Delsarte–Yudin bounds for 98 particles on the sphere S⁵ with the image-screened repulsion 1/r − 1/√(r² + 1)

N = 98 classical particles lie on the unit sphere in ℝ⁶, and r is the chord between two. The energy E sums 1/r − 1/√(r² + 1) over all 4753 pairs, and E₀ is its minimum.

Bounds are rounded outwards (lower ones down, upper ones up). Gaps come from the printed bounds, and shares of the gap are rounded so that they add up.

Write 1/r − 1/√(r² + 1) as f(t), with t = x·y = 1 − r²/2. The zonal polynomials of S⁵ are P₁ = t, P₂ = (6t² − 1)/5, P₃ = (8t³ − 3t)/5, P₄ = (80t⁴ − 48t² + 3)/35, P₅ = (24t⁵ − 20t³ + 3t)/7, P₆ = (112t⁶ − 120t⁴ + 30t² − 1)/21, … By the addition theorem, each structure factor S_k = 1 + (1/49) Σ_pairs P_k(t) is a sum of squares. For h = Σ c_k P_k,
E = 4802 c₀ − 49 h(1) + Σ_pairs (f − h) + 49 Σ_(k≥1) c_k S_k,
so E₀ ≥ 4802 c₀ − 49 h(1) if h ≤ f and c₁, c₂, … ≥ 0.

Where should h touch f? The uniform moments are ⟨t^j⟩ = 0, 1/6, 0, 1/16, 0, 1/32, 0, … If S₁ to S_m vanished, a particle's 97 partners would have Σ t^j = 98⟨t^j⟩ − 1 = −1, 46/3, −1, 41/8, −1, 33/16, −1, … up to j = m. Rule m, the Gauss or Radau quadrature for these sums, puts w partners at each root t of a polynomial. As f's derivatives are nonnegative, its Hermite interpolant there is an h ≤ f. Each has c_k ≥ 0, and proves E₀ ≥ 49 Σ w f. The last column is the rule's own 1 + Σ w P_(m+1)(t), which no real configuration can make negative. All entries are calculated from the unrounded t and w.
m | polynomial | t (w) | f(t) | lower bound | S_(m+1)
1 | 97t + 1 | −0.010 (97) | 0.1281 | 608 | −18
2 | (t + 1)(288t − 43) | −1 (13.47), 0.149 (83.53) | 0.05279, 0.1582 | 682.4 | −20
3 | 273t² + 15t − 43 | −0.425 (46.41), 0.370 (50.59) | 0.08268, 0.2258 | 747.8 | −6.1
4 | (t + 1)(344t² − 56t − 43) | −1 (3.25), −0.281 (54.29), 0.444 (39.46) | 0.05279, 0.09487, 0.2603 | 764.0 | −5.7
5 | 568t³ + 120t² − 183t − 15 | −0.646 (17.93), −0.079 (50.67), 0.515 (28.4) | 0.06843, 0.1180, 0.3026 | 774.06 | −1.2
6 | (t + 1)(320t³ + 24t² − 96t − 3) | −1 (0.72), −0.571 (22.18), −0.031 (47.78), 0.527 (26.32) | 0.05279, 0.07278, 0.1249, 0.3116 | 775.267 | 1.1
At m = 7, 120t⁴ + 200t³ − 12t² − 60t − 3 has a root outside (−1, 1). Rule 6 has S₈ = 4.8, S₉ = −0.61, S₁₀ = −0.33, S₁₁ = 0.69, S₁₂ = 2.2.

For an explicit h of degree 5, round the nodes to −0.6, −0.6, −0.1, −0.1, 0.5, 0.5 (doubled where h is tangent). Calculated unrounded and shown to 5 decimals, f's divided differences are
order 0: 0.07107, 0.07107, 0.11518, 0.11518, 0.29289, 0.29289
order 1: 0.05851, 0.08823, 0.13176, 0.29618, 0.64645
order 2: 0.05944, 0.08706, 0.27404, 0.58377
order 3: 0.05525, 0.16998, 0.51622
order 4: 0.1043, 0.31477
order 5: 0.19133
h = 0.07107 + 0.05851(t + 0.6) + 0.05944(t + 0.6)² + 0.05525(t + 0.6)²(t + 0.1) + 0.1043(t + 0.6)²(t + 0.1)² + 0.19133(t + 0.6)²(t + 0.1)²(t − 0.5)
= 0.12959 + 0.15777t + 0.1526t² + 0.18405t³ + 0.2765t⁴ + 0.19133t⁵
= 0.17231 + 0.26266 P₁ + 0.26541 P₂ + 0.21468 P₃ + 0.12097 P₄ + 0.05581 P₅.
Here f − h = (t + 0.6)²(t + 0.1)²(t − 0.5)² f⁽⁶⁾(ξ)/720 ≥ 0, h(1) = 1.09184 and E₀ ≥ 773.9.

Rule 6 violates S₉ ≥ 0. Linear programs go further, with h ≤ f proved in interval arithmetic.
degree | k > 6 held at S_k ≈ 0 | nearest shells t (w) with w ≥ 0.01, uncertified | lower bound | next S_k ≤ −0.002 (k ≤ 22) | seconds
9 | 9 | −0.561 (22.34), −0.028 (47.4), 0.528 (26.21) | 775.307 | S₁₀ = −0.94 | 0.1
10 | 9, 10 | −0.403 (12.66), −0.01 (44.42), 0.53 (25.83) | 775.418 | S₁₇ = −0.10 | 0.1
17 | 9, 10, 17 | −0.394 (12.34), −0.009 (44.23), 0.53 (25.82) | 775.422 | – | 0.1

The best of 1000 numerical descents has, numerically, 3 kinds of site (42 + 35 + 21), with t from −0.997 to 0.579. Its verified energy gives 775.422 ≤ E₀ ≤ 776.266. Random positions average 856.80, so the correlation energy (the amount that the upper bound saves) is 80.53. Relative to the correlation energy, the gap is 209% at degree 1, 117% at 2, 35% at 3, 15% at 4, 2.7% at 5, 1.2% at 6, 1.2% at 9, 1.1% at 10 and 1.0% at 17.

Of the remaining gap of 0.844, Σ (f − h) supplies 50.9% (all shares are uncertified, and from unrounded values). Here the trial's pairs are assigned to the relaxed optimum's nearest shell in t:
r | partners, relaxed | partners, trial | share of gap
0.969 | 25.8 | 27.86 | 47.5%
1.421 | 44.2 | 45.86 | 2.7%
1.670 | 12.3 | 6.43 | under 0.1%
1.806 | 14.0 | 16.43 | 0.7%
1.999 | 0.56 | 0.43 | under 0.1%
The S_k supply 49.1%, with 4.9% from those that the next table leaves out. Forbidding P_k at degree 17 adds the last column to the relative gap. A 0 means zero within the solvers' tolerance.
k | c_k | relaxed S_k | trial S_k | share of gap | loss
1 | 0.267 | 0 | 0 | 0% | 505%
2 | 0.280 | 0 | 0 | 0% | 181%
4 | 0.153 | 0 | 0.0052 | 4.7% | 31%
5 | 0.0747 | 0 | 0.060 | 26.2% | 11%
6 | 0.0210 | 0 | 0.089 | 10.8% | 0.95%
7 | 0 | 1.5 | 1.6 | 0% | 0
8 | 0 | 4.0 | 3.5 | 0% | 0
9 | 0.00343 | 0 | 0.13 | 2.5% | 0.079%

No slack term can exceed the gap, so a ground state has every r ≥ 0.35 (by interval bounds on the last f − h; the trial's least is 0.918) and S₁ ≤ 0.844/(49c₁) ≤ 0.065, or |Σx| ≤ 2.6.